The ground-state spin of Fe₇ as a fan of 5 triangles

Sites 1, 6 are Fe³⁺ (s = 5/2); sites 2, 3, 4, 5, 7 are Fe²⁺ (s = 2). H = Σ J Sᵢ·Sⱼ over 11 bonds (model values, cm⁻¹):
J = 10 on 2–7, 5–7
J = 6 on 1–2, 5–6
J = 4 on 2–3, 3–4, 3–7, 4–5, 4–7
J = −4 on 1–7, 6–7
Without diagonalizing, which total spin from 0 to 15 has the least energy E(S)? M is the total Sᶻ.

Bounds are rounded outwards (lower ones down, upper ones up). Differences and the percentage come from the printed bounds.

Lieb–Mattis fails on the loop 2–3–7–2, with its 3 antiferromagnetic bonds. A best collinear state turns 2, 3, 5 down and frustrates 2–3, 4–7, for an energy −260 + 2×32 = −196 and |M| = 3.

S(A) sums the spins on the sites A, and a ⊗ b → c gives the sizes of two spins and of their sum. In a coupled state Sᵢ acts as gᵢS(A) (projection theorem), with g = 1 at first. Joining A to B adds the energy K times the product S(A)·S(B), where K = Σ J gᵢgⱼ over the bonds between them:
  Align S(6,7) to 9/2: g = 4/9 for s = 2 and 5/9 for s = 5/2, inner bonds −4×5 = −20.
  S₅ with S(6,7), 2 ⊗ 9/2 → 5/2: product (8.75 − 6 − 24.75)/2 = −11, K = 6×(5/9) + 10×(4/9) = 70/9, energy −770/9; g scales by (6 − 11)/8.75 = −4/7 and 11/7.
  S₃ with S₄, 2 ⊗ 2 → 0: product (0 − 6 − 6)/2 = −6, K = 4, energy −24.
  S₁ with S(5,6,7), 5/2 ⊗ 5/2 → 5: product (30 − 8.75 − 8.75)/2 = 6.25, K = −4×(44/63) = −176/63, energy −1100/63; g scales by 1/2 and 1/2.
  S(1,5,6,7) with S₂, 5 ⊗ 2 → 3: product (12 − 30 − 6)/2 = −12, K = 6×(1/2) + 10×(22/63) = 409/63, energy −1636/21.
So min E ≤ −20 − 770/9 − 24 − 1100/63 − 1636/21 = −14170/63, with S = 3 carried by S(1,2,5,6,7). A matrix-product state certifies E(3) ≤ −233.88. Any sector with a lower bound above that is out.

Split H − 20M into solvable pieces, whose minima add up to a lower bound. M′ is a piece's own M:
  (38/7) S₁·S₂ − 10M′ is least at 5/2 ⊗ 2 → 3/2: (38/7)×(−11/2) − 10×(3/2) = −314/7; likewise S₅·S₆
  −4 S₁·S₇ is least at 5/2 ⊗ 2 → 9/2: 4×(−5) = −20; likewise S₆·S₇
  4 S₃·S₄ − 12M′ is least at 2 ⊗ 2 → 2: 4×(−3) − 12×2 = −36
  (4/7) S₂·S(1,7) − 2M′ is least at 2 ⊗ 9/2 → 5/2: (4/7)×(−11) − 2×(5/2) = −79/7; likewise S₅·S(6,7)
  (38/7) S₇·S(2,5) is least at 2 ⊗ 4 → 2: (38/7)×(−10) = −380/7
  2 S(2,3,7)² − 8M′ is least at spin 1: 2×2 − 8×1 = −4; likewise S(4,5,7)²
Bonds in several pieces get their full J: 38/7 + 4/7 = 6 on 1–2; 38/7 + 4 + 4/7 = 10 on 2–7 (and bonds equivalent by symmetry). The pieces' fields total 10 + 2 = 12 on 1, 6; 10 + 8 + 2 = 20 on 2, 5; 12 + 8 = 20 on 3, 4; 2×8 + 2×2 = 20 on 7. The field missing on single spins costs at most 2×8×(5/2) = 40. Subtract the squares' s(s+1) terms, 72. The sum is −2×314/7 − 2×20 − 36 − 2×79/7 − 380/7 − 2×4 − 40 − 72 = −2538/7, so at M = S, E(S) ≥ −2538/7 + 20S. That reaches −233.88 at S ≈ 6.43, and excludes S ≥ 7.

A moment bound minimizes ⟨H⟩ requiring only ⟨O†O⟩ ≥ 0 for spin polynomials O of a given degree (at degree 3, scalars and vectors on connected sites), and that S² acts as S(S+1) in the moments used. Optimality adds two facts about a sector's lowest state: ⟨[H, Sᵢ·Sⱼ×Sₖ]⟩ = 0, and ⟨[O, [H, O]]⟩ ≥ 0 for O = Σ c Sᵢ·Sⱼ. Certified bounds on E(S) (costs are for S = 3), with a dash where one wasn't run:
S | multiplets | degree 1 (12 moments, <0.1 s) ≥ | degree 2 (135, 0.1 s) ≥ | + optimality (135, 0.2 s) ≥ | + degree 3 (645, 2 s) ≥ | trial ≤
0 | 311 | −269.99 | −214.39 | – | – | –
1 | 885 | −286.76 | −225.06 | – | – | –
2 | 1325 | −293.80 | −232.33 | −231.96 | −231.08 | −231.04
3 | 1575 | −296.20 | −235.57 | −235.08 | −233.94 | −233.88
4 | 1624 | −294.07 | −231.50 | −231.28 | −230.22 | −230.15
5 | 1501 | −287.37 | −223.04 | – | – | –
6 | 1260 | −275.97 | −210.14 | – | – | –
The spins not listed are already excluded.

Degree 1 removes none; degree 2 removes S = 0, 1, 2, 4, 5 and 6. E(3) is enclosed to 0.06 cm⁻¹ (0.026% of 233.88). So the ground state has S = 3, as the collinear state suggests. The lowest level of another spin lies between −231.08 + 233.88 = 2.8 and −231.04 + 233.94 = 2.9 cm⁻¹ higher.

Uncertified mean ⟨Sᶻᵢ⟩ at M = S = 3 in the last relaxation (trial state in brackets): 2.14 (2.14) on {1,6}, −1.40 (−1.40) on {2,5}, −0.02 (−0.03) on {3,4}, 1.57 (1.57) on {7}. Over all sites they add up to M, apart from rounding.